A correlation in the Ising ferromagnet on the dual bow-tie lattice

The infinite dual bow-tie lattice has sites A, B and C in each cell (x,y). The bonds are A–B, A–B(1,0), A–C(0,−1), B–C, B–C(−1,0) and their translates, where a bare letter means cell 0. Each site has a spin + or −, and δᵢⱼ is 1 for equal spins and 0 otherwise. The Boltzmann weight has a factor (3/2)^δᵢⱼ for each bond. Up to a shift of the energy's zero, that is H = −ΣJσᵢσⱼ with βJ = 0.203. Bound ⟨δᵢⱼ⟩ on sites B and C, averaged over the lattice's symmetries, in any periodic Gibbs state.

Bounds are rounded outwards (lower ones down, upper ones up), and the gaps between them come from the printed numbers.

Averaging over lattice symmetries and reversing all spins keeps a state Gibbs. In a Gibbs state any finite set of free sites has Boltzmann probabilities given its boundary (the Dobrushin–Lanford–Ruelle equations), but the boundary's distribution is unknown. So any quantity's average lies between its least and greatest conditional mean, and terms that average to zero by symmetry may be added to it first. The tables give these conditional means, with one boundary state for each distinct row of means, and in each ⟨X⟩ is the wanted average.

Let site 0 = A be free, with the boundary 1 = B, 2 = B(1,0), 3 = C(0,−1). Take X = (δ₀₁ + δ₀₂)/2.
boundary | odds +:− | X
+++ | 27:8 | 27/35
++− | 3:2 | 3/5
+−+ | 3:2 | 1/2
X is least at +−+, so ⟨X⟩ ≥ 1/2. X is greatest at +++, so ⟨X⟩ ≤ 27/35.

Let sites 0 = A and 1 = B be free, with the boundary 2 = B(1,0), 3 = C(0,−1), 4 = A(−1,0), 5 = C, 6 = C(−1,0). Take X = δ₀₁, Y = δ₀₂, V = (δ₀₂ + δ₁₄ + δ₁₅ + δ₁₆ + δ₂₅)/5 and W = δ₂₅. By symmetry ⟨X⟩ = ⟨Y⟩, ⟨X⟩ = ⟨V⟩ and ⟨X⟩ = ⟨W⟩.
boundary | odds ++:+−:−+:−− | X | Y | V | W | X − (1/15)(X − Y) − (5/14)(X − V) + (1/14)(X − W) | X + (2/17)(X − Y) + (7/12)(X − V) − (2/17)(X − W)
+++++ | 243:48:72:32 | 55/79 | 291/395 | 0.8258 | 1 | 0.723 | 0.6516
++++− | 27:12:8:8 | 7/11 | 39/55 | 184/275 | 1 | 0.627 | 0.651
+++−+ | 27:12:8:8 | 7/11 | 39/55 | 129/275 | 0 | 0.627 | 0.651
+++−− | 27:27:8:18 | 9/16 | 27/40 | 179/400 | 0 | 0.5691 | 0.550
++−+− | 27:27:8:18 | 9/16 | 27/40 | 259/400 | 1 | 0.5691 | 0.551
++−−− | 108:243:32:162 | 54/109 | 351/545 | 0.5747 | 0 | 0.5690 | 0.373
+−+++ | 81:16:54:24 | 3/5 | 97/175 | 677/875 | 1 | 0.630 | 0.551
+−++− | 9:4:6:6 | 3/5 | 13/25 | 78/125 | 1 | 0.575 | 0.642
+−+−+ | 9:4:6:6 | 3/5 | 13/25 | 53/125 | 0 | 0.575 | 0.641
+−+−− | 6:6:4:9 | 3/5 | 12/25 | 52/125 | 0 | 0.5691 | 0.651
+−−+− | 6:6:4:9 | 3/5 | 12/25 | 77/125 | 1 | 0.5691 | 0.65184
+−−−− | 24:54:16:81 | 3/5 | 78/175 | 69/125 | 0 | 0.615 | 0.576
X − (1/15)(X − Y) − (5/14)(X − V) + (1/14)(X − W) is least at ++−−−, so ⟨X⟩ ≥ 0.5690. X + (2/17)(X − Y) + (7/12)(X − V) − (2/17)(X − W) is greatest at +−−+−, so ⟨X⟩ ≤ 0.6519.

Using every such identity gives a linear program for the boundary states' probabilities. Each row below adds one set of free sites, which replaces any that it contains. Gaps are relative to |⟨δᵢⱼ⟩ − 1/2|, the distance from random states, which is 0.104 at the last row's midpoint.
region added | unknowns | ⟨δᵢⱼ⟩ ≥ | ⟨δᵢⱼ⟩ ≤ | gap | time
each single site | 8 | 0.500 | 0.772 | 262% | 0.01 s
C(0,−1), A | 10 | 0.500 | 0.725 | 216% | <0.01 s
A, B | 21 | 0.570 | 0.650 | 77% | 0.02 s
A, B, C | 15 | 0.571 | 0.647 | 73% | 0.01 s
A, A(1,0), B(1,0) | 35 | 0.583 | 0.634 | 49% | 0.03 s
A, B, C, B(1,0) | 39 | 0.588 | 0.634 | 44% | 0.03 s
A, C, A(1,0), B(1,0), C(1,0) | 33 | 0.592 | 0.624 | 31% | 0.03 s
A, B, C, A(1,0), B(1,0), C(1,0) | 41 | 0.598 | 0.613 | 14% | 0.04 s
A, C, A(1,0), B(1,0), C(1,0), A(0,1), A(1,1) | 72 | 0.6003 | 0.6087 | 8.1% | 0.1 s
A, C, A(1,0), B(1,0), C(1,0), A(2,0), B(2,0), C(2,0) | 80 | 0.6018 | 0.6067 | 4.7% | 0.2 s

In row 9, the range is [0.5933, 0.6267] from one region and its own symmetries alone, the same with identities between single sites and [0.6003, 0.6087] with those between pairs. With the weight (3/2)^(δᵢⱼ) changed to w^(δᵢⱼ), row 9 gives [0.5334, 0.5336] at w = 8/7, [0.5558, 0.5567] at w = 5/4, [0.6617, 0.7211] at w = 2 and [0.7220, 0.9070] at w = 3.